Lower bounds from spin-reflection positivity for a 16-site piece of the square lattice in the attractive Hubbard model

The sites, with one orbital each, lie on a square grid:

     1   2       3   4
     5   6   7   8   9
10  11      12
13  14  15  16

The 19 nearest-neighbour bonds are 1–2, 3–4, 5–6–7–8–9, 10–11, 13–14–15–16, 1–5, 2–6, 3–8, 4–9, 5–11, 7–12, 10–13, 11–14 and 12–16. The Hamiltonian is H = −t Σ hᵢⱼ + U Σ nᵢ↑nᵢ↓, where hᵢⱼ = Σσ (c†ᵢσ cⱼσ + h.c.) hops along a bond. Here t = 1 and U = −4, so energies are in units of t.

E(N) is the lowest energy of this finite lattice model with N electrons. We certify E(4) and its even neighbours.

Bounds are rounded outwards (lower ones down, upper ones up), unless marked ≈. Differences and percentages come from the printed numbers, and errors marked < are rounded up.

Every multiplet of 4 electrons has a state with two of each spin. Its amplitudes form a 120×120 matrix W, indexed by the up and down occupations a and b. H acts as L(W) = TW + WT + D∘W, where T is the one-body operator for two spinless fermions, ∘ multiplies entries and D(a, b) = −4a·b. So D is minus a Gram matrix.

Replacing a Hermitian W by |W| can't raise that term and changes no other, so some lowest state has W₀ ⪰ 0 (Lieb). If W ≻ 0 and L(W) ⪰ eW, then E(4) tr(W₀W) = tr(W₀L(W)) ≥ e tr(W₀W). This matrix form of Barta's bound needs only 120×120 factorizations for 14,400 amplitudes. The one-electron levels are ±2.5234, ±2.2191, ±1.9475, ±1.6188, ±0.9682, ±0.4962, ±0.3335 and 0 (twice). W = 1 has L(W) = 2T − 8, so the lowest two give e ≈ 2×(−4.7425) − 8 = −17.4850. The best determinant found gives −11.25866 and a converged Lanczos vector −12.39081. Errors below are measured from the latter, as shares of the correlation energy between the two, 1.13215.

The matrix exp(−βT) is a number-projected BCS state, and multiplying its entries by exp(−gD), a Gutzwiller factor, keeps it positive. With tr W² = 1 and δ = 10⁻⁷ added to the diagonal, the largest e and the Rayleigh quotient bracket E(4) (a dash is below −100):

β | g = 0 | g = 0.05 | g = 0.1 | g = 0.2 | g = 0.3
0.3 | [−13.9, −11.3] | [−14.3, −11.0] | [−14.7, −10.7] | [−15.4, −10.0] | [−15.9, −9.4]
0.5 | [−27, −11.86] | [−13.23, −11.82] | [−13.7, −11.60] | [−14.4, −10.9] | [−15.1, −10.1]
0.7 | [−66, −11.82] | [−20.2, −12.02] | [−13.00, −12.00] | [−13.8, −11.48] | [−14.5, −10.6]
1.5 | [–, −11.2] | [−35, −11.72] | [−19.3, −12.06] | [−13.8, −12.15] | [−13.5, −11.59]
3 | [–, −10.9] | [−44, −11.43] | [−26, −11.81] | [−17.6, −12.13] | [−16.0, −11.78]
10 | [–, −10.7] | [−62, −11.1] | [−74, −11.52] | [–, −11.89] | [–, −11.69]

The best lower bound here, at β = 0.7 and g = 0.1, errs by 54%, and the best upper bound, at β = 1.5 and g = 0.2, by 21%. Lanczos vectors grown from W = 1 needn't be positive, so δ is tuned for their lower bounds.

steps | least eigenvalue of W | δ | E(4) ≥ | error | E(4) ≤ | error
4 | −0.01 | 0.03 | −13.26 | 77% | −11.931 | 41%
8 | −0.02 | 0.1 | −13.99 | 141% | −12.325 | 5.8%
12 | −0.002 | 0.03 | −14.15 | 155% | −12.3834 | 0.65%
16 | 10⁻⁴ | 0.003 | −12.85 | 41% | −12.3893 | 0.13%
24 | 2×10⁻⁴ | 3×10⁻⁴ | −12.61 | 19% | −12.39077 | 0.0035%
32 | 10⁻⁴ | 10⁻⁴ | −12.404 | 1.2% | −12.39081 | <0.0009%

After 95 Lanczos steps, W's eigenvalues begin 0.709, 0.374, 0.275, 0.219 and 0.188. With δ = 10⁻⁷ it proves −12.39084 ≤ E(4) ≤ −12.39081, in 0.1 s. Other sectors go the same way.

N | size of W | free electrons | E(N) ≥ | E(N) ≤ | E(N) − E(N − 2)
2 | 16 | −5.0468 | −6.3032 | −6.3031 | –
4 | 120 | −9.4850 | −12.3909 | −12.3908 | [−6.0878, −6.0876]
6 | 560 | −13.3800 | −18.2686 | −18.2685 | [−5.8778, −5.8776]

So at N = 4 the next pair costs 0.2098 to 0.2102 more than the last, against 0.5432 for free electrons.